The third electron miniband of a GaAs/AlGaAs superlattice with ten layers in 56.8 nm

At zero in-plane momentum, an electron's envelope u(z) has H = −(d/dz) p (d/dz) + V, with p = (38.1/m) meV nm² for a relative mass m. These model layers repeat without end:

layer | material | d (nm) | V (meV) | m
1 | Al0.3Ga0.7As | 2.5 | 250 | 0.092
2 | GaAs | 10 | 0 | 0.067
3 | Al0.3Ga0.7As | 2.5 | 250 | 0.092
4 | GaAs | 10 | 0 | 0.067
5 | Al0.3Ga0.7As | 3.5 | 250 | 0.092
6 | GaAs | 7 | 0 | 0.067
7 | Al0.3Ga0.7As | 2.5 | 250 | 0.092
8 | GaAs | 10 | 0 | 0.067
9 | Al0.3Ga0.7As | 0.8 | 250 | 0.092
10 | GaAs | 8 | 0 | 0.067

Enclose miniband 3 for all Bloch vectors, in meV.

All bounds are rounded outwards (lower ones down, upper ones up). Widths, gaps and percentages come from the printed bounds.

A free (Neumann) cut lets u jump, so it can only lower the levels. A hard (Dirichlet) one forces u = 0, and can only raise them. Neither leaves any dependence on the Bloch vector. Cutting all ten interfaces leaves boxes with levels V + p(jπ/d)², from j = 0 if free and j = 1 if hard. Here p ≈ 414.1, 568.7, 414.1, 568.7, 414.1, 568.7, 414.1, 568.7, 414.1, 568.7 and pπ²/d² ≈ 654, 56.1, 654, 56.1, 334, 115, 654, 56.1, 6386, 87.7. Rounded outwards, the free levels start 0, 0, 0, 0 and the hard ones 57, 57, 57, 88.

Cutting through the middles of layers 1, 3, 5, 7 and 9 leaves five wells.

between layers | lowest free levels ≥ | lowest hard levels ≤
1 and 3 | 25.95, 104.00 | 35.17, 141.53
3 and 5 | 27.10 | 33.94, 136.43
5 and 7 | 43.18 | 57.84
7 and 9 | 19.33, 92.36 | 39.99, 160.61
9 and 1 | 25.60, 127.04 | 57.93

Sorted, these put miniband 3 in [25.95, 39.99] and miniband 4 above 27.10, which doesn't separate them.

Each level is certified by a count. A layer's solution with end values u and w gives ⟨H − E⟩ = a(u² + w²) − 2buw, where q = √(|E − V|/p), a = pq cot qd and b = pq/sin qd (hyperbolic if E < V). Adding these forms gives an exact Schur complement, a cyclic matrix in which neighbouring interfaces couple by −b (the last by +b if u is antiperiodic). So the levels below E number Σ ⌊qd/π⌋, over layers with E > V, plus that matrix's negative pivots (Wittrick–Williams).

By Floquet theory the bottom of miniband 3 is the third periodic level. At E = 32.32, with p and q unrounded in the later columns:

layer | E − V | q | qd | a | b
1 | −217.68 | 0.7250 | 1.813 | 316.687 | 100.710
2 | 32.32 | 0.2384 | 2.384 | −143.333 | 197.290
3 | −217.68 | 0.7250 | 1.813 | 316.687 | 100.710
4 | 32.32 | 0.2384 | 2.384 | −143.333 | 197.290
5 | −217.68 | 0.7250 | 2.538 | 304.024 | 47.775
6 | 32.32 | 0.2384 | 1.669 | −13.331 | 136.223
7 | −217.68 | 0.7250 | 1.813 | 316.687 | 100.710
8 | 32.32 | 0.2384 | 2.384 | −143.333 | 197.290
9 | −217.68 | 0.7250 | 0.580 | 574.450 | 489.739
10 | 32.32 | 0.2384 | 1.907 | −47.411 | 143.620

From the interface before layer 1, the diagonal is 269.276, 173.354, 173.354, 173.354, 160.691, 290.693, 303.356, 173.354, 431.117, 527.039 and the corner entry −143.620. These rounded entries have pivots 269, 136, −114, 263, 12.5, 109, 132, 96.8, 28.8, −1325, of the same signs as the exact ones, so the count is 0 + 2 = 2 and the bottom is above 32.32.

The top of miniband 3 is the third antiperiodic level. At E = 32.44:

layer | E − V | q | qd | a | b
1 | −217.56 | 0.7248 | 1.812 | 316.616 | 100.736
2 | 32.44 | 0.2388 | 2.388 | −144.876 | 198.586
3 | −217.56 | 0.7248 | 1.812 | 316.616 | 100.736
4 | 32.44 | 0.2388 | 2.388 | −144.876 | 198.586
5 | −217.56 | 0.7248 | 2.537 | 303.945 | 47.796
6 | 32.44 | 0.2388 | 1.672 | −13.781 | 136.518
7 | −217.56 | 0.7248 | 1.812 | 316.616 | 100.736
8 | 32.44 | 0.2388 | 2.388 | −144.876 | 198.586
9 | −217.56 | 0.7248 | 0.580 | 574.419 | 489.754
10 | 32.44 | 0.2388 | 1.911 | −48.039 | 144.066

From the interface before layer 1, the diagonal is 268.577, 171.740, 171.740, 171.740, 159.069, 290.164, 302.835, 171.740, 429.543, 526.380 and the corner entry 144.066. These rounded entries have pivots 269, 134, −123, 254, 4.1, −268, 372, 144, 157, −41.0, of the same signs as the exact ones, so the count is 0 + 3 = 3 and the top is below 32.44.

Bisecting on the same count gives the levels for each choice of cut:

cut at | bottom ≥ | top ≤ | excess over the last row's width | time
every interface | 0 | 57 | 5.1×10⁴% | –
every barrier | 25.95 | 39.99 | 1.2×10⁴% | 0.6 s
middle of layer 1 only | 31.56 | 34.11 | 2177% | 0.1 s on average
middle of layer 2 only | 29.8 | 43.9 | 1.2×10⁴% | –
middle of layer 3 only | 28.02 | 32.57 | 3963% | –
middle of layer 4 only | 30.2 | 44.4 | 1.3×10⁴% | –
middle of layer 5 only | 31.86 | 33.17 | 1070% | –
middle of layer 6 only | 32.305 | 32.460 | 38% | –
middle of layer 7 only | 32.321 | 32.463 | 27% | –
middle of layer 8 only | 29.44 | 37.43 | 7034% | –
middle of layer 9 only | 29.13 | 35.96 | 5998% | –
middle of layer 10 only | 31.836 | 32.535 | 524% | –
no cut | 32.325 | 32.437 | – | 0.2 s

With no cut, the bottom is also at most 32.326 and the top at least 32.436, so the width lies in [0.110, 0.112]. Miniband 2 ends in [28.011, 28.012], so the gap below lies in [4.313, 4.315]. Miniband 4 starts in [44.369, 44.370], so the gap above lies in [11.932, 11.934].